Weighted clusters for the mixed-field Ising antiferromagnet on the trellis lattice, J = (1, 1, 1), g = 4, h = 0.8

Spins 1/2 with Pauli matrices X, Y, Z sit on the infinite trellis lattice (3³.4²). Its 2D cell has two sites (A1, A2), and A1(1,0) is A1 shifted by (1,0) cells. Each cell's five bonds form three symmetry classes:
class 1, J₁ = 1: A1–A1(1,0), A2–A2(1,0) (making chains)
class 2, J₂ = 1: A1–A2, A1–A2(1,0) (making chains)
class 3, J₃ = 1: A1–A2(0,1) (making dimers)
H = Σ J ZᵢZⱼ − h Σ Xᵢ − g Σ Zᵢ counts each bond once, with g = 4 and h = 0.8. Bound the ground-state energy per site, e.

Bounds are rounded outwards (lower ones down, upper ones up). Unless stated otherwise, gaps and percentages come from the printed numbers.

Let z₁, z₂, z₃ be the means of ⟨ZZ⟩ over each class, x that of ⟨X⟩ over the sites and m that of ⟨Z⟩ over the sites. Then e = z₁ + z₂ + 0.5 z₃ − 0.8 x − 4m. A site's X term anticommutes with its half of its bonds plus its Z term, of norm 6.5. Their squares add, so e ≥ −√(0.8² + 6.5²) ≥ −6.5491.

Any state bounds e from above. These repeat a unit along the given cell vectors, perhaps with commuting or disjoint gates on top, so that interval arithmetic can evaluate them on the infinite lattice.
optimized unit | repeated by | e ≤
six unentangled spins | (3,0) (1,−1) | −2.3253
six spins with 15 commuting gates exp(−iθSᶻSᶻ), one a bond, in local axes | (3,0) (1,−1) | −2.3349
one 12-site cluster | (2,1) (2,−2) | −2.3355
one 12-site cluster joined by three 4-site gates | (3,0) (1,−2) | −2.3395

For Anderson's cluster bound, spread one cell's total couplings, 2 for z₁, 2 for z₂, 1 for z₃, −1.6 for x and −8 for m, over the matching terms in a cluster, to make an operator W. Averaged over its symmetry copies, ⟨W⟩ = 2e in the ground state, so e ≥ λ/2 for its lowest eigenvalue λ. The weights can be tuned, and other terms added with weights that cancel over equivalent places, since neither changes that average. These are four of 34 clusters tried with tuned weights, each the best trade-off of bound and simplicity in its size range, except IV, picked as a weaker contrast:
I, A1 with its five neighbours: A1, A2(0,1), A2, A2(1,0), A1(1,0), A1(−1,0)
II, a class-2 bond with its six neighbours: A1, A2, A1(−1,0), A2(1,0), A1(1,0), A2(−1,0), A1(0,−1), A2(0,1)
III, a class-2 bond with its six neighbours and two further sites: A1, A2, A1(−1,0), A2(1,0), A1(1,0), A2(−1,0), A1(0,−1), A2(0,1), A1(−2,0), A2(2,0)
IV, a class-3 bond with its eight neighbours: A1, A2(0,1), A1(1,0), A1(−1,0), A2(1,1), A2(−1,1), A2, A1(0,1), A2(1,0), A1(−1,1)

The table has certified lower bounds on e, with the number of free weights in brackets. The gap is from a row's best bound to the best trial state's energy, relative to that energy's magnitude, 2.3395.
cluster | sites | bonds by class | equal weights | tuned weights | added pair terms | added three-site terms | gap | seconds
I | 6 | 3+4+1 | −3.5909 | −2.4112 (8) | −2.3987 (20) | −2.3944 (48) | 2.3% | 0.4
II | 8 | 4+5+2 | −3.3858 | −2.3920 (9) | −2.3756 (40) | −2.3725 (168) | 1.4% | 28
III | 10 | 6+7+2 | −2.9499 | −2.3798 (13) | −2.3710 (74) | not run | 1.3% | 16
IV | 10 | 6+8+3 | −2.6306 | −2.3947 (7) | −2.3831 (26) | −2.3769 (114) | 1.6% | 22
On III, tuned weights close 93% of the gap from −2.9499 and added pair terms 1.4%.

Number the sites of III from 1 to 10. Each row's terms share its weight evenly.
for | terms | equal weight | mean in a ground state of that W | tuned weight
z₁ | 1–3, 2–4 | 2/3 | −0.866 | 1.014
z₁ | 1–5, 2–6 | 2/3 | −0.863 | 0.65
z₁ | 3–9, 4–10 | 2/3 | 0.748 | 0.336
z₂ | 1–2 | 2/7 | 0.765 | 0.56
z₂ | 1–4, 2–3 | 4/7 | −0.861 | 0.871
z₂ | 3–6, 4–5 | 4/7 | 0.920 | 0.45
z₂ | 5–10, 6–9 | 4/7 | 0.722 | 0.119
z₃ | 1–8, 2–7 | 1 | −0.876 | 1
x | 1, 2 | −0.32 | 0.448 | −0.939
x | 3, 4 | −0.32 | 0.215 | −0.48
x | 5, 6 | −0.32 | 0.296 | −0.165
x | 7, 8 | −0.32 | 0.136 | 0
x | 9, 10 | −0.32 | 0.632 | −0.016
m | 1, 2 | −1.6 | −0.880 | −3.827
m | 3, 4 | −1.6 | 0.973 | −2.041
m | 5, 6 | −1.6 | 0.946 | −0.896
m | 7, 8 | −1.6 | 0.990 | −0.901
m | 9, 10 | −1.6 | 0.772 | −0.335
Equal weights let m be −0.880 on site 1 but 0.990 on the equivalent site 7. Tuning gives these two terms the weights −1.9 and −0.45, and both means become 0.449 in a mixture of the tuned W's lowest states. With these rounded weights, interval Cholesky factorization proves W ≥ −4.7599, so e ≥ −2.3800. The table's −2.3798 comes from a separate certificate, with the weights tuned to seven decimals.

That optimum still tells apart operators that the lattice makes equivalent. Added terms equalize the sets (a) and (b) in turn, each the best of up to four tried, using five of the 61 further free weights.
set | added terms | mean just before its turn | weight
(a) | X₃Z₈, X₄Z₇ | 0.213 | 0.07
(a) | Z₄X₇, Z₃X₈ | 0.088 | −0.05
(a) | X₅Z₈, X₆Z₇ | 0.213 | 0.02
(a) | Z₆X₇, Z₅X₈ | 0.091 | −0.04
(b) | Z₁Z₆, Z₂Z₅ | 0.541 | 0.01
(b) | Z₁Z₁₀, Z₂Z₉ | 0.496 | −0.06
(b) | Z₃Z₄ | 0.569 | 0.05
The 18 earlier weights are now 1.07, 0.69, 0.24, 0.65, 0.94, 0.36, 0.05, 1, −1.04, −0.42, −0.13, 0, −0.01, −4.07, −1.94, −0.8, −0.98, −0.21. With this rounding, W ≥ −4.7521, so e ≥ −2.3761, a gain of 0.0039. With unrounded weights, the two steps bring 72% and 28% of the gain. The table's −2.3710 comes from a separate certificate, with all 74 free weights tuned to seven decimals.

The best lower bound is the table's entry for III with added pair terms, whose certificate isn't printed. So −2.3710 ≤ e ≤ −2.3395, which is 0.0142 to 0.0457 below the unentangled state's −2.3253. Diagonalizing 12 sites with periods (3,0) (1,−2) gives an uncertified −2.3639.
uncertified mean | optimum of cluster III | best trial state | difference × coefficient in e
z₁ | −0.0437 | −0.0994 | −0.0557
z₂ | 0.0062 | −0.0986 | −0.1048
z₃ | −0.0631 | −0.1180 | −0.0275
x | 0.5901 | 0.4677 | 0.0979
m | 0.4574 | 0.4271 | 0.1212
The last column adds up to 0.0311, which differs from cluster III's gap of 0.0315 owing to rounding.

Retuning cluster III, without added terms, at other values of g gives these bounds, beside some of its uncertified means:
g | e ≥ | m
1 | −1.6410 | 0.05
2 | −1.7502 | 0.19
3 | −2.0066 | 0.32
5 | −2.9482 | 0.69
6 | −3.7379 | 0.87
8 | −5.6030 | 0.97
Used as a trial state at another g, the original ground state has energy e + (−m)(g − 4), which can't be below that row's bound. Since e ≤ −2.3395, g = 5 gives m ≤ (−2.9482 + 2.3395)/(−1) ≤ 0.609 and g = 3 gives m ≥ (−2.0066 + 2.3395)/1 ≥ 0.332.